Which solvable potential comes closest to the Morse potential?

In the continuum in three dimensions, H = −∇² + V(r) (ħ = 1, mass ½), with V(r) = 20(5e^(−2r) − 2e^(−r)). With n radial nodes, bound the levels (n = 0, ℓ = 0), (n = 0, ℓ = 1), (n = 1, ℓ = 0) and (n = 1, ℓ = 1) by pointwise comparison with solvable potentials. Errors, in brackets, are relative to the binding energy.

Bounds are rounded outwards (lower ones down, upper ones up). Errors and the gap come from the printed numbers.

Let U be V plus the centrifugal term. If U − W ≥ c everywhere, min–max puts each level above c plus W's level, and U − W ≤ c puts it below. Each c is proved in interval arithmetic, for rounded parameters. Only some of the forms tried are listed. On each side the last is the best, leaving aside any that barely improves on a simpler one. Errors are measured from the middle of the node count's interval.

For n = 0, ℓ = 0, U = 20(5e^(−2r) − 2e^(−r)), and a validated node count gives −2.2499 < E < −2.2498.
- The Coulomb form, W = s(s − 1)/r² − b/r, has the level −b²/(2n + 2s)². With s = 1 and b = 1.19: W = −1.19/r and U − W ≥ −3.274, tightest at r ≈ 1.7. Adding −(1.19/2)² ≈ −0.354 gives E ≥ −3.63 (61%).
- The Morse form, W = α²b²(e^(−2α(r − s)) − 2e^(−α(r − s))), has the level −α²(b − n − ½)² if b > n + ½, on the whole line, which only lowers it. With α = 1, s = 1.61 and b = 1.99: W = 3.9601[e^(−2(r − 1.61)) − 2e^(−(r − 1.61))] and U − W ≥ −0.0401, tightest at r ≈ 1.5. Adding −(1·1.49)² ≈ −2.2201 gives E ≥ −2.261 (0.50%).
- From below, the search found no gain from moving s away from 1 in the Coulomb form.
- The pseudoharmonic form, W = s(s − 1)/r² + b²r², has the level b(4n + 2s + 1). With s = 3.08 and b = 0.878: W = 6.4064/r² + 0.770884r² and U − W ≤ −8.25, tightest at r ≈ 0.86 and 2.1. Adding 0.878·7.16 ≈ 6.286 gives E ≤ −1.96 (13%).
- Kratzer, with s = 5.64 and b = 32.9: W = 26.1696/r² − 32.9/r and U − W ≤ 6.366, tightest at r ≈ 1.4 and 2.6. Adding −(32.9/11.28)² ≈ −8.507 gives E ≤ −2.14 (4.9%).
- The Pöschl–Teller form, W = α²s(s − 1)/sinh²(αr) − α²b(b + 1) sech²(αr), has the level −α²(b − s − 2n)² if b > s + 2n. With α = 0.49, s = 3.67 and b = 6.79: W = 2.35271589/sinh²(0.49r) − 12.69987341 sech²(0.49r) and U − W ≤ 0.1328, tightest at r ≈ 1.4 and 2.6. Adding −(0.49·3.12)² ≈ −2.3372 gives E ≤ −2.204 (2.0%).
The gap is 2.5%. This is how far the two best curves lie from U:
r | 0.98 | 1.4 | 2 | 2.7 | 3.6
probability inside r | 2% | 13% | 49% | 85% | 98%
Morse, below | 0.0235 | 0.0011 | 0.0053 | 0.0188 | 0.0305
Pöschl–Teller, above | 0.3439 | 0.0019 | 0.0129 | 0.0009 | 0.0366

For n = 0, ℓ = 1, U = 20(5e^(−2r) − 2e^(−r)) + 2/r², and a validated node count gives −1.6743 < E < −1.6742.
- Coulomb, with s = 2 and b = 4.39: W = 2/r² − 4.39/r and U − W ≥ −1.445, tightest at r ≈ 1.8. Adding −(4.39/4)² ≈ −1.205 gives E ≥ −2.65 (58%).
- Pöschl–Teller, with α = 0.35, s = 2 and b = 6.24: W = 0.245/sinh²(0.35r) − 5.534256 sech²(0.35r) and U − W ≥ −0.01, tightest at r ≈ 1.9 and ∞. Adding −(0.35·4.24)² ≈ −2.202 gives E ≥ −2.22 (33%).
- Morse, with α = 1, s = 1.72 and b = 1.81: W = 3.2761[e^(−2(r − 1.72)) − 2e^(−(r − 1.72))] and U − W ≥ −0.0056, tightest at r ≈ 1.8 and ∞. Adding −(1·1.31)² ≈ −1.7161 gives E ≥ −1.722 (2.9%).
- Pseudoharmonic, with s = 3.39 and b = 0.824: W = 8.1021/r² + 0.678976r² and U − W ≤ −7.747, tightest at r ≈ 0.81 and 2.3. Adding 0.824·7.78 ≈ 6.411 gives E ≤ −1.33 (21%).
- Kratzer, with s = 5.83 and b = 32.9: W = 28.1589/r² − 32.9/r and U − W ≤ 6.3709, tightest at r ≈ 1.4 and 2.5. Adding −(32.9/11.66)² ≈ −7.9615 gives E ≤ −1.590 (5.0%).
- Pöschl–Teller, with α = 0.5, s = 4.03 and b = 6.71: W = 3.052725/sinh²(0.5r) − 12.933525 sech²(0.5r) and U − W ≤ 0.1478, tightest at r ≈ 2.6. Adding −(0.5·2.68)² ≈ −1.7956 gives E ≤ −1.647 (1.6%).

For n = 1, ℓ = 0, U = 20(5e^(−2r) − 2e^(−r)), and a validated node count gives −0.2499 < E < −0.2498.
- Morse, with α = 1, s = 1.6 and b = 2.01: W = 4.0401[e^(−2(r − 1.6)) − 2e^(−(r − 1.6))] and U − W ≥ 0, tightest at r = ∞. Adding −(1·0.51)² ≈ −0.2601 gives E ≥ −0.261 (4.5%).
- Pöschl–Teller, with α = 0.5, s = 3.64 and b = 6.59: W = 2.4024/sinh²(0.5r) − 12.504525 sech²(0.5r) and U − W ≤ 0.0024, tightest at r ≈ 4.4. Adding −(0.5·0.95)² ≈ −0.2256 gives E ≤ −0.223 (11%).

For n = 1, ℓ = 1, U = 20(5e^(−2r) − 2e^(−r)) + 2/r², and a validated node count gives −0.04247 < E < −0.04246.
- Morse, with α = 1, s = 1.72 and b = 1.81: W = 3.2761[e^(−2(r − 1.72)) − 2e^(−(r − 1.72))] and U − W ≥ −0.00559, tightest at r ≈ 1.8 and ∞. Adding −(1·0.31)² ≈ −0.09610 gives E ≥ −0.1017 (139%).
- The search found no useful upper bound of this kind.

By these comparisons, the step from (n = 0, ℓ = 1) up to (n = 1, ℓ = 0) is between 1.38 and 1.50, which proves their order.